Replacing an exponential by a rational function for an exponential well in two dimensions

(a) A particle in two dimensions has H = −∇² + V with V = 2r − 150e^(−r) (ħ²/2m = 1). E₀ is its lowest energy. Enclose E₀ using only rational arithmetic for the lower bound.
(b) E₀ is its lowest energy with angular momentum ℓ = 3. The rest is as in (a).

Bounds are rounded outwards (lower ones down, upper ones up). Gaps and percentages come from the rounded numbers as printed.

(a) The ground state has no node, so work among radial states. Here ∇²ψ = ψ″ + ψ′/r, with weight r.

For real W(r), integrating ‖ψ′ + Wψ‖² by parts gives H = A†A + U, with A = d/dr + W and U = V + div W − W², where div W = W′ + W/r (it is enough to treat ψ that vanish near r = 0). As A†A ≥ 0, E₀ ≥ inf U, and a number lies under U if the difference can be written with no negative term. Cutting the series of e^r makes the well deeper, so V may be replaced by a rational function under it.

With V ≥ 2r − 150/(1 + r) and W = (23r + 3)/(2(r + 1)),
  div W − W² = −(529r³ + 92r² − 83r − 6)/(4r(r + 1)²)
  r(r + 1)²(U + 112) = 2r⁴ − 65r³/4 + 53r² − 69r/4 + 3/2 = 2(r² − 65r/16 + 2/3)² + (539/32)(r − 4/21)² + 185r²/384 ≥ 0
so E₀ ≥ −112.

With V ≥ 2r − 150/(1 + r + r²/2) and W = (137r + 4)/(4(r² + 2r + 2)),
  div W − W² = −(18769r³ + 16r² − 2176r − 32)/(16r(r² + 2r + 2)²)
  r(r² + 2r + 2)²(U + 425/4) = 2r⁶ + 457r⁵/4 + 441r⁴ − 9713r³/16 + 257r² − 39r + 2 = (r − 1/2)²[(961/2)(r − 4/31)² + 2r⁴ + 271r³/4 + 39r²/2] + 97r⁵/2 + 33r⁴/4 ≥ 0
so E₀ ≥ −425/4 > −106.3.

Upper bound. With the true V, ψ = e^(−ar) has ⟨H⟩ = a² + 2/a − 150(2a/(2a + 1))², least near a = 3.74. For a = 4, E₀ ≤ 16 + 1/2 − 150(8/9)² = −5509/54 < −102.0.

So −106.3 ≤ E₀ ≤ −102.0, a gap of 32% of the kinetic energy (13.5). Numerically (uncertified) E₀ ≈ −105.05. On the same scale the lower bounds −112.0 and −106.3 miss it by 51% and 9.3%, and the upper by 23%.

(b) Writing ψ = r³e^(3iθ)f(r) makes f a radial function in 8 dimensions, with ∇²f = f″ + 7f′/r and weight r⁷.

For real W(r), integrating ‖f′ + Wf‖² by parts gives H = A†A + U, with A = d/dr + W and U = V + div W − W², where div W = W′ + 7W/r (it is enough to treat f that vanish near r = 0).

With V ≥ 2r − 150/(1 + r) and W = (8r + 1)/(r + 1),
  div W − W² = −(64r³ − 40r² − 69r − 7)/(r(r + 1)²)
  r(r + 1)²(U + 243/4) = 2r⁴ + 3r³/4 + 27r²/2 − 81r/4 + 7 = r(r − 1/2)²(2r + 11/4) + (63/4)(r − 2/3)² + r/16 ≥ 0
so E₀ ≥ −243/4 > −60.8.

With V ≥ 2r − 150/(1 + r + r²/2) and W = (9r + 2)/(r + 1),
  div W − W² = −(81r³ − 27r² − 80r − 14)/(r(r + 1)²)
  r(r + 1)²(r² + 2r + 2)(U + 146/3) = 2r⁶ − 73r⁵/3 + 221r⁴/3 + 74r³/3 − 76r² − 44r/3 + 28 = (r − 3/4)²[(r − 6)²(2r² + 8r/3 + 13/24) + 383r/48 + 3573/128] + 623r/384 + 2723/2048 ≥ 0
so E₀ ≥ −146/3 > −48.7.

Upper bound. With the true V, f = e^(−ar) has ⟨H⟩ = a² + 8/a − 150(2a/(2a + 1))⁸, least near a = 5.11. For a = 5, E₀ ≤ 25 + 8/5 − 150(10/11)⁸ < −43.3.

So −48.7 ≤ E₀ ≤ −43.3, a gap of 20% of the kinetic energy (26.4). Numerically (uncertified) E₀ ≈ −44.27. On the same scale the lower bounds −60.8 and −48.7 miss it by 63% and 17%, and the upper by 3.7%.